Bounds from closed walks for the attractive Hubbard model on a chain with four-rings, hexagons and six sites per cell at n = 1

Spin-½ electrons move on an infinite one-dimensional lattice with sites A, B, C, D, E and F in each cell. Each cell's bonds, with the far end's cell offset in brackets, are of four types:
  α: A–B, F–D(1)
  β: A–D, F–B(1)
  γ: B–C, B–E, C–D, D–E
  δ: B–F, D–A(1)
Coordination numbers are 3 for A and F, 5 for B and D, and 2 for C and E.

  H = −Σ_bonds t T_ij + Σ_sites U d_i,

with T_ij = Σ_σ (c†_iσ c_jσ + h.c.), n_i = n_i↑ + n_i↓ and d_i = n_i↑ n_i↓. Here t = 1 and U = −2. There is n = 1 electron per site, and e is the ground-state energy per site. What do closed walks prove about e and ⟨d⟩?

Bounds are rounded outwards (lower ones down, upper ones up). Gaps come from the printed bounds, as does the percentage after “at least”, which is rounded down.

The Langer–Mattis bound. The lattice is bipartite, with A, C, E and F on one side and B and D on the other, so averaging over particle–hole conjugation makes every ⟨n_iσ⟩ = ½. Then b_iσ = (2n_i,−σ − 1)c_iσ has {b, b†} = 1 and ⟨{c, b†}⟩ = 0, so c and b obey Pauli's principle as two orbitals would. Since d = (c†b + b†c)/4 + n_σ/2, H is quadratic in them apart from U/4 per site, and a level ε of the hopping matrix gives the block [[ε, −0.25], [−0.25, 0]] for each spin. Filling the negative levels gives
  e ≥ −0.5 − avg √(ε² + 0.25),
where avg is the mean over that matrix's spectrum. The Fermi sea in a staggered potential ±Δ, averaged over its sign, has ⟨d_i⟩ = ¼ + m_i², m_i being its staggered shift of ⟨n_i↑⟩. With |U|m² ≥ 2Δm − Δ²/|U|,
  e ≤ −0.5 + Δ²/2 − avg √(ε² + Δ²).

At wave number k the levels solve ε⁶ − (10 + 4 cos k)ε⁴ + (9 + 4 cos k)ε² = 0. Let w count the walks of j steps to each site. Then Σw², averaged over the start, is M_2j = avg ε^2j.
  From A (and likewise F), by j:
    1: 1 on D(−1), B, D. Σw² = 3.
    2: 3 on A; 2 on F(−1), C, E; 1 on F(−2), A(−1), C(−1), E(−1), F, A(1). Σw² = 27.
    3: 10 on B, D; 7 on D(−1); 6 on B(−1); 2 on B(1), D(1); 1 on B(−2), D(−2). Σw² = 295.
    4: 27 on A; 26 on F(−1); 20 on C, E; 14 on F(−2), A(−1), F, A(1); 13 on C(−1), E(−1); 4 on C(1), E(1); 2 on F(−3), A(−2), C(−2), E(−2), F(1), A(2). Σw² = 3383.
    5: 107 on B, D; 81 on D(−1); 80 on B(−1); 38 on B(1), D(1); 22 on B(−2), D(−2); 4 on B(2), D(2); 2 on B(−3), D(−3). Σw² = 39755.
  From B (and likewise D), by j:
    1: 1 on F(−1), A, C, E, F. Σw² = 5.
    2: 5 on B; 4 on D; 1 on B(−1), D(−1), B(1), D(1). Σw² = 45.
    3: 10 on F(−1), A; 9 on C, E; 7 on F; 6 on A(1); 2 on F(−2), A(−1), C(−1), E(−1), C(1), E(1); 1 on F(1), A(2). Σw² = 473.
    4: 45 on B; 44 on D; 18 on B(−1), D(−1), B(1), D(1); 2 on B(−2), D(−2), B(2), D(2). Σw² = 5273.
    5: 107 on F(−1), A; 89 on C, E; 81 on F; 80 on A(1); 38 on F(−2), A(−1); 36 on C(−1), E(−1), C(1), E(1); 22 on F(1), A(2); 4 on F(−3), A(−2), C(−2), E(−2), C(2), E(2); 2 on F(2), A(3). Σw² = 60845.
  From C (and likewise E), by j:
    1: 1 on B, D. Σw² = 2.
    2: 2 on F(−1), A, C, E; 1 on F, A(1). Σw² = 18.
    3: 9 on B, D; 2 on B(−1), D(−1), B(1), D(1). Σw² = 178.
    4: 20 on F(−1), A; 18 on C, E; 13 on F, A(1); 4 on F(−2), A(−1), C(−1), E(−1), C(1), E(1); 2 on F(1), A(2). Σw² = 1890.
    5: 89 on B, D; 36 on B(−1), D(−1), B(1), D(1); 4 on B(−2), D(−2), B(2), D(2). Σw² = 21090.
    6: 214 on F(−1), A; 178 on C, E; 161 on F, A(1); 76 on F(−2), A(−1); 72 on C(−1), E(−1), C(1), E(1); 44 on F(1), A(2); 8 on F(−3), A(−2), C(−2), E(−2), C(2), E(2); 4 on F(2), A(3). Σw² = 243378.
Carried on to j = 6, this gives M_2 = (2 × 3 + 2 × 5 + 2 × 2)/6 = 10/3, M_4 = (2 × 27 + 2 × 45 + 2 × 18)/6 = 30, M_6 = (2 × 295 + 2 × 473 + 2 × 178)/6 = 946/3, M_8 = (2 × 3383 + 2 × 5273 + 2 × 1890)/6 = 10546/3, M_10 = 121690/3 and M_12 = 478894.

In x = ε², the square root has negative even derivatives and positive odd ones. So Gauss's quadrature overestimates its mean, and Radau's, with an extra node at x = 0, underestimates it.
  One Gauss node, at M_2: e ≥ −0.5 − √(10/3 + 0.25) ≥ −2.3930.
  One Radau node, at M_4/M_2 = 9 with weight M_2²/M_4 = 10/27, and Δ = 0.7: −0.5 + 0.245 − (17/27) × 0.7 − (10/27)√(9 + 0.49) gives e ≤ −1.8366.
More nodes are zeros of the orthogonal polynomials P_(j+1) = εP_j − a_j P_(j−1), with a_j = 10/3, 17/3, 2.4, 301/85, 19528/5117, ≈2.4433. Numbers marked ≈ are rounded from exact fractions, which the later steps use. Each sum is of weight × square root, and its bound is certified from unrounded values.
  Gauss, to M_6: 5x² − 57x + 40 = 0 at 0.75126 and 10.64874; 0.73912 × 1.00063 + 0.26088 × 3.30132 ≈ 1.60083, so e ≥ −2.1009.
  Radau, to M_8, Δ = 0.64: 85x² − 1270x + 3389 = 0 at 3.47821 and 11.46297; 0.50330 × 0.64000 + 0.29561 × 1.97175 + 0.20109 × 3.44566 ≈ 1.59787, so e ≤ −1.8930.
  Gauss, to M_10: 5117x³ − 95982x² + 426637x − 156224 = 0 at 0.40170, 6.30896 and 12.04682; 0.65150 × 0.80728 + 0.19637 × 2.56105 + 0.15213 × 3.50668 ≈ 1.56233, so e ≥ −2.0624.
  Radau, to M_12, Δ = 0.58: 2441x³ − 51751x² + 292631x − 312313 = 0 at 1.38380, 7.51706 and 12.29988; 0.38320 × 0.58000 + 0.31325 × 1.31156 + 0.17433 × 2.80240 + 0.12922 × 3.55475 ≈ 1.58099, so e ≤ −1.9127.
Walks of 16 steps give −2.0529 ≤ e ≤ −1.9166, and of 24 steps give −2.0410 ≤ e ≤ −1.9169, and of 32 steps give −2.0408 ≤ e ≤ −1.9169, in <0.1 s. By Radau's rule the lower formula is at most −2.0407.

Anderson's bound instead spreads one cell of H − μN over equivalent terms of an operator h on the sites B0 F0 B1 C1 D1 E1, numbered from 1, and takes its lowest level over all particle numbers. Sites are named by position, so B1 is site B of cell 1. The best weights, at μ = −1, round to
  h = −2 T_25 − 2 T_23 − 2(T_34 + T_36)/2 − 2(T_45 + T_56)/2 − 2 T_12 − 4 d_2 − 3.07 d_1 − 0.46 d_3 − 0.47 d_5 − 4(d_4 + d_6)/2 + 2 n_2 + 1.54 n_1 + 0.23 n_3 + 0.23 n_5 + 2(n_4 + n_6)/2.
With 0, 1, 2, … electrons the lowest levels are about 0.00, −2.84, −6.29, −6.48, −7.517, −7.41, −7.549, −7.41, −7.523, −6.48, −6.28, −2.84, 0.00. The proved minimum gives e ≥ [−7.5492 − 1 × 6]/6 = −2.2582.
Below, U varies, and the best bounds' gap is relative to U/2 minus the upper bound.
U | Langer–Mattis | cluster | upper bound | gap
−0.5 | −1.4906 | −1.7740 | −1.4609 | 2.5%
−1 | −1.6676 | −1.9258 | −1.6060 | 5.6%
−2 | −2.0408 | −2.2582 | −1.9169 | 14%
−4 | −2.8479 | −2.9943 | −2.6473 | 31%
−8 | −4.6066 | −4.6584 | −4.3843 | 58%
The cluster is better in no row. At large |U| the two formulas tend to U/2 − (20/3)/|U| and U/2 − (10/3)/|U|.

At U = −2, a matrix-product state of bond dimension 100 improves the upper bound to −1.9702, so at least 43% of the gap between the two 32-step bounds lies on the upper side. Thus −2.0408 ≤ e ≤ −1.9702. The lower bound comes from walks of 32 steps, by a separate certificate that is not shown. Since e is concave in U with slope ⟨d⟩, the chord to U = 0 gives ⟨d⟩ ≥ (−1.3218 + 1.9702)/2 ≥ 0.324, and that to U = −4 gives ⟨d⟩ ≤ (−1.9702 + 2.8479)/2 ≤ 0.439. The bound −1.3218 at U = 0 is from the same Gauss rule. Uncertified, the lower formula's slope is 0.385, and the best trial state has 0.349.